The Hartree–Fock weight in H₂GeO, from energy moments

H₂GeO is planar (yz), with Ge–O in that order along the twofold axis z. It has Ge–H = 1.55 Å, Ge–O = 1.64 Å and ∠HGeO = 123°. Ĥ is the Coulomb Hamiltonian of 10 electrons (32 more are frozen) in 9 orbitals: 10a₁² 4b₂² 11a₁² 4b₁² 5b₂² of Hartree–Fock (RHF) in cc-pVDZ, and the 4 virtual combinations closest to the STO-3G space. Its rounded integrals define a finite-basis problem, not the continuum one. Energies are in mEh, with totals counted from E(RHF) = −2151.295 Eh. The Fock levels are 10a₁ −708 (55% on Ge), 4b₂ −536 (44% on H), 11a₁ −488 (69% on O), 4b₁ −421 (77% on O), 5b₂ −420 (77% on O), 5b₁ 137 (78% on Ge), 12a₁ 254 (47% on H), 6b₂ 461 (59% on Ge) and 13a₁ 511 (66% on Ge). Percentages are uncertified weights of orbitals on sets of like atoms and, below, of vectors in excitations i → a of the RHF determinant (only the largest are listed).

ψ is the lowest of 1408 ¹A₁ states (in C₂v), with energy E₀. Bound w = |⟨Φ|ψ⟩|², for the RHF determinant Φ, from its Lanczos coefficients a_k (diagonal) and b_k, which encode its energy moments, and a sharp floor under the second level. Bounds are rounded outwards. Widths are taken from the printed bounds; other table entries, intermediate steps and diagnostics use unrounded values.

As exceptions, (V/D)², the share of the variance and the share of the slack come from the printed numbers.

The second ¹A₁ level (71% 4b₁ → 5b₁), rounded down, is β = 188. A verified Cholesky factorization of Ĥ − β plus a rank-one term proves that only ψ lies below it (this step needs the whole matrix, and is not timed below). So w is Φ's whole weight below 188. These are the heaviest excitations in ψ, each with the norm V and mean energy D of its part of ĤΦ, and the first-order weight (V/D)² (all uncertified):
excitation | coupling V | energy D | (V/D)² | weight in ψ
4b₁² → 5b₁² | 109 | 747 | 0.021 | 0.017
11a₁ 4b₁ → 5b₁ 12a₁ | 101 | 1063 | 0.0090 | 0.0079
11a₁ 4b₁ → 5b₁ 13a₁ | 121 | 1213 | 0.010 | 0.0079
4b₁ → 5b₁ | 0 | – | 0 | 0.0078
4b₁ 5b₂ → 5b₁ 6b₂ | 93 | 1205 | 0.0060 | 0.0041

Their V² make up 42% of the variance, b₁² = 329.02². With a₁ = 0, Cantelli's inequality gives w ≥ 188²/(188² + 329.02²) ≈ 0.246. Next, a₂ = 1410.88, so the Ritz values are 705.44 ∓ √(705.44² + 329.02²) = −72.96 and 1483.84. As E₀ is below the first, averaging (Ĥ − 1483.84)² in Φ gives w ≤ (329.02² + 1483.84²)/1556.80² ≈ 0.954 (Gauss). For the other side, the pivots of the Lanczos matrix minus β start from d₁ = −188, with d₂ = 1410.88 − 188 + 329.02²/188 = 1798.7. Closing the chain with a* = β + b₂²/d₂ = 188 + 790.74²/1798.7 = 535.6 makes β an eigenvalue, with the levels −160.7, 188 and 1919.2 (Gauss–Radau) and the lowest eigenvector (1, −0.4884, 0.5547). No spectrum with these moments has less weight below β (Chebyshev–Markov–Stieltjes), so w ≥ 1/(1 + 0.4884² + 0.5547²) ≈ 0.646.

Repeating this for 10 steps (9 ms to find a_k and b_k), the lowest levels also enclose E₀ (Lehmann, Ritz). The last column uses the uncertified w = 0.91231:
k | a_k | b_k | d_k | a* | E₀ ≥ | E₀ ≤ | w ≥ | w ≤ | width/(1 − w)
1 | 0 | 329 | −188 | −388 | −575.9 | 0 | 0.246 | 1 | 8.6
2 | 1411 | 791 | 1799 | 536 | −160.7 | −72.9 | 0.646 | 0.954 | 3.5
3 | 2966 | 1507 | 2430 | 1123 | −107.4 | −83.9 | 0.821 | 0.936 | 1.3
4 | 3797 | 1990 | 2674 | 1670 | −95.5 | −86.9 | 0.878 | 0.928 | 0.57
5 | 4032 | 2042 | 2362 | 1954 | −92.1 | −88.3 | 0.898 | 0.923 | 0.29
6 | 3952 | 1965 | 1998 | 2120 | −91.0 | −89.2 | 0.905 | 0.920 | 0.17
7 | 4966 | 2601 | 2846 | 2565 | −90.41 | −89.54 | 0.9095 | 0.9171 | 0.087
8 | 4266 | 1936 | 1701 | 2390 | −90.24 | −89.80 | 0.9109 | 0.9153 | 0.050
9 | 4827 | 2743 | 2436 | 3275 | −90.16 | −89.92 | 0.9116 | 0.9143 | 0.031
10 | 5482 | 2363 | 2207 | 2719 | −90.13 | −90.00 | 0.9120 | 0.9135 | 0.017

At k = 3, 79% of the slack is in the lower bound, whose spectrum puts 0.13 at 188. The true second level has 0.012, and the heaviest excited levels have 0.012 at 188 (71% 4b₁ → 5b₁), 0.0067 at 467 (24% 5b₂ → 6b₂) and 0.0040 at 1091 (5.8% 4b₂ 11a₁ → 12a₁ 6b₂), uncertified. Lowering β to 49 or −34 would leave w ≥ 0.616 or 0.192. Knowing E₀ = −90.10 would give Eckart's w ≥ 188/278.10 ≈ 0.676, and Gordon's w ≤ 1/(1 + (90.10/329.02)²) ≈ 0.931, and then [0.875, 0.922] at k = 2, [0.902, 0.918] at k = 3 and [0.9085, 0.9151] at k = 4.

Varying Ge–O, with new orbitals each time:
Ge–O | b₁ | a₂ | b₂ | β | w ≥ (Cantelli) | w at k = 2 | w later | heaviest excitation
1.40 Å | 306 | 1498 | 771 | 304 | 0.497 | [0.808, 0.963] | [0.9355, 0.9401] at k = 6 | 1.3% 4b₁² → 5b₁²
1.64 Å | 329 | 1411 | 791 | 188 | 0.246 | [0.646, 0.954] | [0.9109, 0.9153] at k = 8 | 1.7% 4b₁² → 5b₁²
1.90 Å | 337 | 1244 | 729 | 82 | 0.055 | [0.408, 0.940] | [0.8467, 0.8502] at k = 11 | 3.7% 4b₁ → 5b₁
2.20 Å | 279 | 1034 | 549 | 1 | 1×10⁻⁵ | [0.173, 0.940] | [0.6197, 0.6225] at k = 14 | 16% 4b₁ → 5b₁
2.60 Å | 227 | 1063 | 471 | −45 | none | [0, 0.960] | [0.2990, 0.3074] at k = 20 | 38% 4b₁ 11a₁ → 5b₁ 12a₁

So w falls at each step from 1.40 Å to 2.60 Å.